Magnetization steps of spins 5/2 on a triangular prism

All 6 sites have spin s = 5/2. H = Σ J Sᵢ·Sⱼ over 9 bonds:
J = 1 on 1–2, 1–3, 1–4, 2–3, 2–5, 3–6, 4–5, 4–6, 5–6
Bound the lowest energy E(S) of each total spin. With M the total Sᶻ, which M are provably the ground state's in H − hM?

Bounds on E(S) are rounded outwards (lower ones down, upper ones up). Gaps, steps and percentages come from the printed numbers.

The polarized state has E(15) = 9×6.25 = 56.25. A magnon Σ uᵢS⁻ᵢ lowers this by ε if εuᵢ = Σⱼ J sⱼ(uᵢ − uⱼ). Here Σⱼ J sⱼ is 7.5 on every site, which leads to ε(ε − 5)(ε − 15/2)²(ε − 25/2)² = 0. The largest ε is 12.5 (2-fold). With each spin split into 2s spins 1/2, magnons are bosons whose hard cores and SᶻSᶻ repulsion (J > 0) only raise the energy, so E(15 − k) ≥ 56.25 − 12.5k, and ε is the saturation field. A mode with this ε has u = 1 on {1,5} and −1 on {2,4}, and 0 elsewhere.

For S = 12, split H − 10.5M into solvable pieces, whose minima add up to a lower bound. S(A) sums the spins on the sites A, and a ⊗ b → c gives the sizes of two spins and of their sum. M′ is a piece's own M:
  S₁·S₄ − 4M′ is least at 5/2 ⊗ 5/2 → 3: −2.75 − 4×3 = −14.75; likewise S₂·S₅ and S₃·S₆
  0.5 S(1,2,3)² − 6.5M′ is least at spin 11/2: 0.5×35.75 − 6.5×(11/2) = −17.875; likewise S(4,5,6)²
The pieces' fields total 6.5 + 4 = 10.5 on every site. Subtract the squares' s(s+1) terms, 26.25. The sum is −3×14.75 − 2×17.875 − 26.25 = −106.25, so at M = S, E(S) ≥ −106.25 + 10.5S.

A moment bound minimizes ⟨H⟩ requiring only ⟨O†O⟩ ≥ 0 for spin polynomials O of a given degree (at degree 3, scalars and vectors on connected sites), and that S² acts as S(S+1) in the moments used. From degree 2 it also uses two facts about a sector's lowest state: ⟨[H, Sᵢ·Sⱼ×Sₖ]⟩ = 0, and ⟨[O, [H, O]]⟩ ≥ 0 for O = Σ c Sᵢ·Sⱼ. At S = 12 the sizes are 3 (<0.1 s), 20 (<0.1 s) and 79 (<0.1 s) moments. Certified bounds on E(S), with the pieces retuned for each S:
S | multiplets | magnons ≥ | pieces ≥ | degree 1 ≥ | degree 2 ≥ | degree 3 ≥ | trial ≤
14 | 5 | 43.750 | 43.750 | 34.999 | 43.512 | 43.749 | 43.750
13 | 15 | 31.250 | 31.250 | 23.333 | 31.617 | 31.920 | 32.067
12 | 35 | 18.750 | 19.750 | 12.499 | 20.565 | 20.988 | 21.177
11 | 70 | 6.250 | 9.250 | 2.499 | 10.363 | 10.898 | 11.153
10 | 126 | −6.250 | −0.250 | −6.667 | 1.017 | 1.642 | 1.927
9 | 204 | −18.750 | −9.750 | −15.001 | −7.482 | −6.786 | −6.485
8 | 300 | −31.250 | −17.250 | −22.501 | −15.136 | −14.387 | −14.063
7 | 405 | −43.750 | −24.750 | −29.167 | −21.943 | −21.163 | −20.826
6 | 505 | −56.250 | −31.250 | −35.001 | −27.901 | −27.114 | −26.769
5 | 581 | −68.750 | −36.750 | −40.001 | −33.008 | −32.233 | −31.884
4 | 609 | −81.250 | −41.250 | −44.167 | −37.263 | −36.516 | −36.179
3 | 575 | −93.750 | −45.750 | −47.501 | −40.664 | −39.961 | −39.657
2 | 475 | −106.250 | −48.250 | −50.001 | −43.213 | −42.559 | −42.304
1 | 315 | −118.750 | −50.750 | −51.667 | −44.908 | −44.292 | −44.134
0 | 111 | −131.250 | −51.750 | −52.501 | −45.775 | −45.147 | −45.143

Relative to the spectrum's width, about 56.25 + 45.143 = 101.393, the worst gaps to the trial energies are 85% for magnons (at S = 0), 6.5% for pieces (at S = 1), 8.6% for degree 1 (at S = 14), 1.1% for degree 2 (at S = 6) and 0.34% for degree 3 (at S = 5).

M = S is lowest wherever its trial energy − hS is below the lower bound − hS′ of every other spin S′. That proves these steps below saturation:
  M = 0 between h = 0 and −44.292 + 45.143 = 0.851
  M = 1 between h = −44.134 + 45.147 = 1.013 and −42.559 + 44.134 = 1.575
  M = 2 between h = −42.304 + 44.292 = 1.988 and −39.961 + 42.304 = 2.343
  M = 3 between h = −39.657 + 42.559 = 2.902 and −36.516 + 39.657 = 3.141
  M = 4 between h = −36.179 + 39.961 = 3.782 and −32.233 + 36.179 = 3.946
  M = 5 between h = −31.884 + 36.516 = 4.632 and −27.114 + 31.884 = 4.77
  M = 6 between h = −26.769 + 32.233 = 5.464 and −21.163 + 26.769 = 5.606
  M = 7 between h = −20.826 + 27.114 = 6.288 and −14.387 + 20.826 = 6.439
  M = 8 between h = −14.063 + 21.163 = 7.1 and −6.786 + 14.063 = 7.277
  M = 9 between h = −6.485 + 14.387 = 7.902 and 1.642 + 6.485 = 8.127
  M = 10 between h = 1.927 + 6.786 = 8.713 and 10.898 − 1.927 = 8.971
  M = 11 between h = 11.153 − 1.642 = 9.511 and 20.988 − 11.153 = 9.835
  M = 12 between h = 21.177 − 10.898 = 10.279 and 31.92 − 21.177 = 10.743
  M = 13 between h = 32.067 − 20.988 = 11.079 and 43.75 − 32.067 = 11.683
  M = 14 between h = 43.75 − 31.92 = 11.83 and 56.25 − 43.75 = 12.5
The widest of these, at M = 0, spans 6.8% of the saturation field.